Stability against breakup of charges (−1, −1, +2, −1) of masses (3, 3, 1.5, 1)

Four point charges move in continuous three-dimensional space, with H = Σ pᵢ²/2mᵢ + Σᵢ<ⱼ qᵢqⱼ/rᵢⱼ and ħ = 1. Particles 1 to 4 have charges −1, −1, +2, −1 and masses 3, 3, 1.5, 1. E is the bottom of the spectrum, at zero total momentum, with identical particles symmetric in space. Labels such as 13 name groups of particles. Is there a bound state, and by how much?

All bounds are rounded outwards (lower ones down, upper ones up). Percentages come from the printed numbers and, except the first trial function's, are rounded down.

By the HVZ theorem the continuum starts at the lowest breakup into two fragments. A trial energy proves binding only against lower bounds on those. A fragment with no attraction counts as 0, and a pair with attraction −g/r and ν = 1/mᵢ + 1/mⱼ has −g²/(2ν). Triples are bounded below by a verified local energy (Barta) or by their pairs. Upper bounds come from Gaussians or from their own breakups. Rounded outwards:
13, 23: g = 2, ν = 1, energy −2
34: g = 2, ν = 5/3, energy −1.2
123: [−3.02716, −3.02260], at least 51% below its pair 13
134, 234: [−2.45394, −2.44822], at least 22% below its pair 13

The breakups, up to symmetry, are:
fragments | their charges | energy
123 + 4 | 0, −1 | [−3.02716, −3.02260]
134 + 2 | 0, −1 | [−2.45394, −2.44822]
13 + 24 | +1, −2 | −2
12 + 34 | −2, +1 | −1.2
124 + 3 | −3, +2 | 0
The lowest is 123 + 4.

A first trial function is exp(−Σ aᵢⱼrᵢⱼ²), with a₁₃ = a₂₃ = 0.77, a₃₄ = 0.0027 and the rest zero. Its kinetic energy is (3/2)Σaν ≈ (3/2)(2 × 0.77 × 1 + 0.0027 × 5/3) ≈ 2.32. Each ⟨1/r⟩ is √(8/(πΩ)), where Ω is the pair's resistance in a network of conductances aᵢⱼ: Ω₁₂ = 2.597, Ω₁₃ = Ω₂₃ = 1.299, Ω₁₄ = Ω₂₄ = 371.7, Ω₃₄ = 370.4. The potential energy is 0.9902 − 4 × 1.400 + 2 × 0.08277 − 2 × 0.08292 ≈ −4.61. The total, about −2.29, is 24% short of −3.02716.

Sums of such Gaussians, symmetrized and with every aᵢⱼ locally optimized as a random search adds terms, under a growing cap on their widths, give in ball arithmetic the upper bounds U. Margins are relative, and rounded down.
Gaussians | U | margin below −3.02716 | below −3.02260 (no proof) | seconds
1 | −2.663 | −12.1% | −11.9% | 0.06
3 | −2.977 | −1.66% | −1.51% | 0.3
8 | −3.014 | −0.435% | −0.285% | 0.6
20 | −3.02139 | −0.191% | −0.0401% | 1.2
60 | −3.02235 | −0.159% | −0.00828% | 2.6
200 | −3.02248 | −0.155% | −0.00398% | 12

The best U stays 1.2×10⁻⁴ above the fragments' upper bound, with ⟨r₁₄⟩ = 100 in the last trial state. So no binding is found, though these bounds don't exclude it. A separate splitting of H into triples gives E ≥ −3.091, so the binding energy is at most 0.0684.